Moment hierarchy for the spin-1/2 XXZ model on the bilayer anisotropic triangular lattice, J = (0.8, 1, 0.5), Δ = 0.5

Spins 1/2 with Pauli matrices X, Y, Z sit on the infinite bilayer anisotropic triangular lattice. Its 2D cell has two sites (A1, A2), and A1(0,1) is A1 shifted by (0,1) cells. Each cell's seven bonds form three symmetry classes:
class 1, J₁ = 0.8: A1–A1(0,1), A1–A1(1,−1), A2–A2(0,1), A2–A2(1,−1) (in a layer, making separate nets)
class 2, J₂ = 1: A1–A1(1,0), A2–A2(1,0) (in a layer, making chains)
class 3, J₃ = 0.5: A1–A2 (rungs, making dimers)
H = Σ J (XᵢXⱼ + YᵢYⱼ + Δ ZᵢZⱼ) counts each bond once, with Δ = 0.5. Bound the ground-state energy per site, e.

Bounds and proved ranges are rounded outwards (lower ends down, upper ends up). Gaps and percentages come from the printed numbers.

Let t₁, t₂, t₃ be the means of ⟨XX + YY⟩ over each class and z₁, z₂, z₃ those of ⟨ZZ⟩ over each class. Then e = 1.6 t₁ + t₂ + 0.25 t₃ + 0.8 z₁ + 0.5 z₂ + 0.125 z₃. Averaged over spin rotations about z, a bond has ⟨XX⟩ = ⟨YY⟩ = t/2. One bond splits into blocks with ZZ = −1 and 1, with levels −2, 1.2, 0.4 in class 1; −2.5, 1.5, 0.5 in class 2; −1.25, 0.75, 0.25 in class 3. Term by term, e ≥ −2 × 2 − 2.5 − (1/2) × 1.25 = −7.1250.

Any state bounds e from above. These repeat a unit along the given cell vectors, perhaps with commuting or disjoint gates on top, so that interval arithmetic can evaluate them on the infinite lattice.
optimized unit | repeated by | e ≤
24 unentangled spins | (3,−3) (2,2) | −1.55 + 10⁻⁶
24 spins with 84 commuting gates exp(−iθSᶻSᶻ), one a bond, in local axes | (3,−3) (2,2) | −1.7762
one 14-site cluster | (3,1) (1,−2) | −1.7361
one 14-site cluster joined by two 4-site and two 3-site gates | (3,1) (1,−2) | −1.8173

The matrix ⟨P†Q⟩ over any list of operators is positive semidefinite in every state. A ground state averaged over symmetries keeps its energy, so entries can be equated under translations and 8 point operations, and many vanish or coincide by spin symmetries and time reversal. Optimizing over the remaining entries, or moments, is a semidefinite program, whose dual certificate is verified in interval arithmetic. The list is centred on A1, with 1 included, and reach is the sum of an operator's sites' distances from the centre, in bonds. For example, with A1, A1(0,1), A1(1,0), A2 as sites 0 to 3, the matrix's real part includes
P \ Q | X₀ | X₁ | X₂ | iZ₀Y₂ | iZ₀Y₃
X₀ | 1 | (1/2)t₁ | (1/2)t₂ | (1/2)t₂ | (1/2)t₃
X₁ | (1/2)t₁ | 1 | (1/2)t₁ | 0 | 0
X₂ | (1/2)t₂ | (1/2)t₁ | 1 | −z₂ | 0
iZ₀Y₂ | (1/2)t₂ | 0 | −z₂ | 1 | ⟨Y₂Y₃⟩
iZ₀Y₃ | (1/2)t₃ | 0 | 0 | ⟨Y₂Y₃⟩ | 1

rung | operators added (how many) | moments | e ≥ | relative gap to −1.8173 | seconds
1 | X, Y, Z to reach 1 (24); H's own bond strings to reach 1 (21) | 18 | −2.5095 | 38% | <0.1
2 | X, Y, Z to reach 2 (78); H's own bond strings to reach 2 (39) | 112 | −2.4595 | 35% | <0.1
3 | other Pauli strings on bonds to reach 2 (78) | 165 | −2.1825 | 20% | <0.1
4 | products of spins two steps apart to reach 2 (297) | 1007 | −2.1198 | 17% | 0.8
5 | three-spin products to reach 2 (567) | 1007 | −2.0822 | 15% | 1
6 | H's own bond strings to reach 4 (183); other Pauli strings on bonds to reach 4 (366) | 3678 | −2.0236 | 11% | 21
Three-spin products live on connected triples.

Starting from rung 5's −2.0822, each group of operators is either dropped or extended by one shell, and the extensions' gains were used to choose rung 6:
operators | e ≥ if dropped | next reach (how many) | moments | e ≥ if extended
X, Y, Z | −2.0822 | 3 (168) | 2559 | −2.0588
H's own bond strings | −2.0822 | 3 (129) | 1746 | −2.0586
other Pauli strings on bonds | −2.0822 | 3 (258) | 1877 | −2.0305
products of spins two steps apart | −2.1113 | 3 (621) | 2889 | −2.0538
three-spin products | −2.1198 | not run | – | –
Dropping three-spin products costs most, 0.0376 or 14% of that rung's gap. Of the extensions that were run, that of other Pauli strings on bonds gains most, 0.0517 or 20% of that rung's gap. Adding other Pauli strings on bonds gained 0.277 at first, but none of that is lost by dropping them now.

Rung 6 raises the −7.1250 found by hand to −2.0236, with a separate certificate that isn't printed. So −2.0236 ≤ e ≤ −1.8173, which is 0.2673 to 0.4736 below the unentangled state's −1.55. Diagonalizing 16 sites with periods (3,−2) (1,2) gives an uncertified −1.7936, which the upper bound rules out for the infinite lattice. Minimizing and maximizing a mean under rung 5 and e ≤ −1.8173 bounds it too.
symmetry-averaged mean | rung 6, uncertified | best trial state | proved range
t₁ | −0.366 | −0.206 | −0.854 to −0.004
t₂ | −0.908 | −1.041 | −1.348 to 0.061
t₃ | −0.944 | −0.933 | not run
z₁ | −0.131 | −0.054 | not run
z₂ | −0.320 | −0.302 | not run
z₃ | −0.237 | −0.153 | −0.749 to 0.454
XX on A1–A2(1,0) (2 steps) | 0.299 | not run | −0.275 to 0.565
XX on A1–A2(0,1) (2 steps) | 0.135 | not run | −0.178 to 0.358
XX on A1–A2(1,1) (3 steps) | −0.309 | not run | −0.696 to 0.516
XX on A1–A2(1,−2) (3 steps) | −0.329 | not run | not run
XX on A1–A2(2,1) (4 steps) | 0.438 | not run | not run

At other values of Δ, rung 5 and a state with commuting gates, its repeating unit and angles chosen afresh for each row, give these bounds, beside some of the rung's uncertified means:
Δ | e ≥ | e ≤ | relative gap | z₁ | z₂ | z₃ | XX on A1–A2(1,0)
−0.1 | −1.7540 | −1.6010 | 9.6% | −0.09 | −0.25 | −0.23 | 0.36
0.1 | −1.8518 | −1.6493 | 12% | −0.12 | −0.28 | −0.22 | 0.34
0.3 | −1.9617 | −1.7086 | 15% | −0.13 | −0.31 | −0.23 | 0.32
0.7 | −2.2142 | −1.8504 | 20% | −0.15 | −0.37 | −0.30 | 0.27
0.9 | −2.3596 | −1.9297 | 22% | −0.17 | −0.41 | −0.36 | 0.24
1.3 | −2.6994 | −2.2113 | 22% | −0.19 | −0.48 | −0.49 | 0.18